Weighted clusters for the SU(3) Heisenberg model on the frustrated bilayer dice lattice, J = (1, 1, 1, 1)

SU(3) spins, each with three colours, sit on the infinite frustrated bilayer dice lattice. Its 2D cell has six sites (A1, A2, B1 to B4), and B1(−1,0) is B1 shifted by (−1,0) cells. Each cell's 27 bonds form four symmetry classes:
class 1, J₁ = 1: A1–B1, A1–B1(−1,0), A1–B1(−1,1), A1–B2, A1–B2(−1,0), A1–B2(0,−1), A2–B3, A2–B3(−1,0), A2–B3(0,−1), A2–B4, A2–B4(−1,0), A2–B4(−1,1) (in a layer, making separate nets)
class 2, J₂ = 1: B1–B4, B2–B3 (rungs, making dimers)
class 3, J₃ = 1: A1–A2 (rungs, making dimers)
class 4, J₄ = 1: A1–B3, A1–B3(−1,0), A1–B3(0,−1), A1–B4, A1–B4(−1,0), A1–B4(−1,1), A2–B1, A2–B1(−1,0), A2–B1(−1,1), A2–B2, A2–B2(−1,0), A2–B2(0,−1) (diagonals between the layers, making separate nets)
H = Σ J Pᵢⱼ counts each bond once. Pᵢⱼ swaps two sites' colours. Bound the ground-state energy per site, e.

Bounds are rounded outwards (lower ones down, upper ones up), and a tiny safety margin can shift even round values. Gaps and percentages come from the printed numbers.

Let p₁, p₂, p₃, p₄ be the means of ⟨P⟩ over each class. Then e = 2p₁ + (1/3)p₂ + (1/6)p₃ + 2p₄. The contents of Young diagrams with at most three rows show 3p₁ + p₂ + 3p₄ ≥ −2 on a seven-arm star (B1, A1, A2, B4, A1(1,0), A2(1,0), A1(1,−1), A2(1,−1)) and 6p₁ + p₃ + 6p₄ ≥ −2 on a 13-arm star. Multiplying by 1/3 and 1/6 and summing gives e ≥ −1.0000.

Any state bounds e from above. These repeat a unit along the given cell vectors, perhaps with commuting or disjoint gates on top, so that interval arithmetic can evaluate them on the infinite lattice.
optimized unit | repeated by | e ≤
six unentangled spins | (1,0) (0,1) | 0.1667
one 10-site and one 8-site cluster | (1,1) (1,−2) | −0.3595
one 10-site and one 8-site cluster joined by six 3-site gates | (1,0) (1,−3) | −0.4343

For Anderson's cluster bound, spread one cell's total couplings, 12 for p₁, 2 for p₂, 1 for p₃ and 12 for p₄, over the matching terms in a cluster, to make an operator W. Averaged over its symmetry copies, ⟨W⟩ = 6e in the ground state, so e ≥ λ/6 for its lowest eigenvalue λ. The weights can be tuned, and other terms added with weights that cancel over equivalent places, since neither changes that average. These are five of 36 clusters tried with tuned weights, each the best trade-off of bound and simplicity in its size range, except III, picked as a weaker contrast:
I, B1 with five of its seven neighbours: B1, B4, A1(1,0), A1(1,−1), A2(1,0), A2(1,−1)
II, a class-2 bond with its six neighbours: B1, B4, A1, A2, A1(1,0), A2(1,0), A1(1,−1), A2(1,−1)
III, a tetrahedron with four of its 14 neighbours: A1, A2, B2, B3, B2(−1,0), B2(0,−1), B3(−1,0), B3(0,−1)
IV, B1 with six of its seven neighbours and two further sites: B1, B4, A1(1,0), A1(1,−1), A2(1,0), A2(1,−1), B2(1,−1), B3(1,−1), A1
V, B1 with its seven neighbours and three further sites: B1, B4, A1, A1(1,0), A1(1,−1), A2, A2(1,0), A2(1,−1), B2, B2(0,−1), B2(1,−1)

The table has certified lower bounds on e, with the number of free weights in brackets. The gap is from a row's best bound to the best trial state's energy, relative to 1.9343, that state's depth below the infinite-temperature energy 1.5.
cluster | sites | bonds by class | equal weights | tuned weights | added pair terms | added three-site terms | gap | seconds
I | 6 | 4+1+2+4 | −1.8334 | none free | none free | none free | 72% | <0.1
II | 8 | 6+1+3+6 | −1.1667 | none free | none free | none free | 38% | <0.1
III | 8 | 6+3+1+6 | −1.5001 | none free | none free | none free | 55% | <0.1
IV | 9 | 9+2+2+9 | −1.1112 | −0.9992 (9) | −0.9890 (14) | −0.9667 (45) | 28% | 1
V | 11 | 12+1+3+12 | −1.1329 | −0.8843 (4) | −0.8843 (5) | not run | 23% | 3
On V, tuned weights close 36% of the gap from −1.1329 and added pair terms none.

Number the sites of V from 1 to 11. Each row's terms share its weight evenly.
for | terms | equal weight | mean in a ground state of that W | tuned weight
p₁ | 1–3, 1–4, 1–5 | 3 | 0.005 | 4.5
p₁ | 2–6, 2–7, 2–8 | 3 | 0.005 | 4.5
p₁ | 3–9, 3–10, 4–9, 4–11, 5–10, 5–11 | 6 | −0.377 | 3
p₂ | 1–2 | 2 | −1.000 | 2
p₃ | 3–6, 4–7, 5–8 | 1 | −0.333 | 1
p₄ | 1–6, 1–7, 1–8 | 3 | 0.005 | 4.5
p₄ | 2–3, 2–4, 2–5 | 3 | 0.005 | 4.5
p₄ | 6–9, 6–10, 7–9, 7–11, 8–10, 8–11 | 6 | −0.377 | 3
Equal weights let p₄ be −0.377 on 6–9 but 0.005 on the equivalent 1–6. Tuning gives these two terms the weights 0.50 and 1.5, and both means become −0.202 in a mixture of the tuned W's lowest states. For the Young diagrams [5,3,3], [6,3,2], [6,4,1], [5,4,2], [4,4,3], W's lowest levels are −5.3054, −5.3052, −5.2718, −4.9478, −4.7303, and no other sector goes below the least of them. With these rounded weights, interval Cholesky factorization proves W ≥ −5.3055, so e ≥ −0.8843.

So −0.8843 ≤ e ≤ −0.4343, which is 0.6010 to 1.0510 below the unentangled state's 0.1667.
uncertified mean | optimum of cluster V | best trial state | difference × coefficient in e
p₁ | −0.2016 | −0.0647 | 0.2738
p₂ | −0.4676 | −1.0000 | −0.1775
p₃ | 0.4676 | 0.9478 | 0.0800
p₄ | −0.2016 | −0.0647 | 0.2738
The last column adds up to 0.4501, which differs from cluster V's gap of 0.4500 owing to rounding.

Retuning cluster IV, without added terms, at other values of J₂ gives these bounds, beside its uncertified means:
J₂ | e ≥ | p₁ | p₂ | p₃ | p₄
0.25 | −1.0834 | −0.25 | 1.00 | −1.00 | −0.25
0.5 | −1.0001 | −0.25 | 1.00 | −1.00 | −0.25
0.75 | −0.9680 | −0.24 | 0.06 | −0.06 | −0.24
1.25 | −1.0630 | −0.21 | −0.84 | 0.84 | −0.21
1.5 | −1.1365 | −0.21 | −0.92 | 0.92 | −0.21
2 | −1.3001 | −0.20 | −1.00 | 1.00 | −0.20